12 repelling beads joined by 11 springs into a tree

Classical beads a to l move in three dimensions. Each of the springs ab, bc, bi, bj, bk, bl, cd, cg, de, df, gh has the energy r²/2, and each of the 66 pairs of beads adds 1/r, r being their distance. Springs can cross. Enclose the lowest energy E₀.

Bounds are rounded outwards (lower ones down, upper ones up), the best c down, and energies in other dimensions up. Unless stated otherwise, gaps come from the printed bounds.

For any w > 0, 1/r ≥ m(w) − wr²/2 with m = (3/2)w^(1/3), and equality at w = 1/r³. Giving each pair a weight w leaves Σ m(w) plus a quadratic form in the positions, with the matrix Ω = L − L(w), where L is the springs' graph Laplacian and L(w) that of the weights. So Ω ⪰ 0 proves E₀ ≥ Σ m(w).

Equal weights. The degrees are 1, 6, 3, 3, 1, 1, 2, 1, 1, 1, 1, 1, and det(λ − L) = λ(λ − 1)⁵(λ⁶ − 17λ⁵ + 103λ⁴ − 273λ³ + 305λ² − 111λ + 12). Its lowest nonzero root, 0.1987, must cover the eigenvalue 12w of L(w), so w = 0.01655 (rounded down) and E₀ ≥ 25.22.

Paths. There are 11, 22, 16, 17 pairs at graph distances D = 1, 2, 3, 4. Try w = c/D³. By Cauchy–Schwarz a pair's r² is at most D times the sum of r² along a shortest path, so it loads each spring there by c/D², shared equally among such paths. The loads, divided by c, are
bc: 1 + 7/4 + 13/9 + 15/16 = 5.1319
cd: 1 + 4/4 + 10/9 + 12/16 = 3.8611
cg: 1 + 3/4 + 9/9 + 7/16 = 3.1875
ab bi bj bk bl: 1 + 5/4 + 2/9 + 3/16 = 2.6597
de df: 1 + 2/4 + 2/9 + 6/16 = 2.0972
gh: 1 + 1/4 + 2/9 + 7/16 = 1.9097
Loads up to 1 keep Ω ⪰ 0, so c ≈ 0.1949. The unrounded c gives m ≈ 0.8696, 0.4348, 0.2899, 0.2174 and E₀ ≥ 27.46. Testing Ω directly allows c = 0.3117, for 32.12.

Free weights. E is convex in the Gram matrix of the beads, so its minimum in 11 dimensions is easy to find, and its unrounded distances give the best w, here rounded down.
pairs | D | r | w | m | r in 3D
ab bi bj bk bl | 1 | 1.410 | 0.357 | 1.0641 | 1.39–1.48
bc | 1 | 2.106 | 0.107 | 0.7121 | 2.15
cd | 1 | 1.733 | 0.192 | 0.8653 | 1.74
cg | 1 | 1.513 | 0.288 | 0.9906 | 1.51
de df | 1 | 1.262 | 0.497 | 1.1882 | 1.26
gh | 1 | 1.209 | 0.566 | 1.2408 | 1.21
ac ci cj ck cl | 2 | 2.915 | 0.0403 | 0.5143 | 2.75–3.63
ai aj ak al ij ik il jk jl kl | 2 | 2.088 | 0.109 | 0.7165 | 1.85–2.74
bd | 2 | 3.574 | 0.0219 | 0.4197 | 3.63
bg | 2 | 3.195 | 0.0306 | 0.4692 | 3.25
ce cf | 2 | 2.780 | 0.0465 | 0.5394 | 2.79
ch | 2 | 2.721 | 0.0496 | 0.5511 | 2.72
dg | 2 | 2.488 | 0.0649 | 0.6028 | 2.45
ef | 2 | 1.758 | 0.183 | 0.8516 | 1.75
ad di dj dk dl | 3 | 4.253 | 0.013 | 0.3527 | 3.81–5.06
ag gi gj gk gl | 3 | 3.883 | 0.017 | 0.3857 | 3.41–4.66
be bf | 3 | 4.509 | 0.0109 | 0.3326 | 4.57
bh | 3 | 4.262 | 0.0129 | 0.3518 | 4.32
dh | 3 | 3.460 | 0.0241 | 0.4333 | 3.41
eg fg | 3 | 3.368 | 0.0261 | 0.4449 | 3.33
ae af ei ej ek el fi fj fk fl | 4 | 5.129 | 0.00741 | 0.2924 | 4.44–5.94
ah hi hj hk hl | 4 | 4.868 | 0.00866 | 0.3080 | 4.27–5.65
eh fh | 4 | 4.176 | 0.0137 | 0.3589 | 4.11
Ω has the diagonal 0.113, 4.021, 2.069, 1.638, 0.186, 0.186, 0.913, 0.277, 0.113, 0.113, 0.113, 0.113, and exact elimination finds only the positive pivots 0.113, 0.369, 0.859, 1.13, 0.004, 0.004, 0.02, 0.0005, 0.003, 0.003, 0.002. So E₀ ≥ 36.42. Weights of 14 digits (0.01 s) give 36.45, and with the best of 150 descents in 3D,
36.45 ≤ E₀ ≤ 36.78.

Relative to the upper bound, the gap is 31% with equal weights, 25% with paths, 13% with the best c and 0.90% with free weights. The relaxed optimum spans 7 dimensions (numerically), with Σx² = 46.1, 13.7, 2.18, 2.18, 2.18, 2.18, 1.55 along its principal axes. The trial has Σx² = 49.0, 16.9, 5.39. Of the gap, from unrounded values, 0.1% is the quadratic form Ω, and the tangents lose 99.9%, led by the rows of ai (56.5%), ac (10.7%) and ae (9.6%). The best energies found in 1D (52.24) and in 2D (37.62) obey the same bound.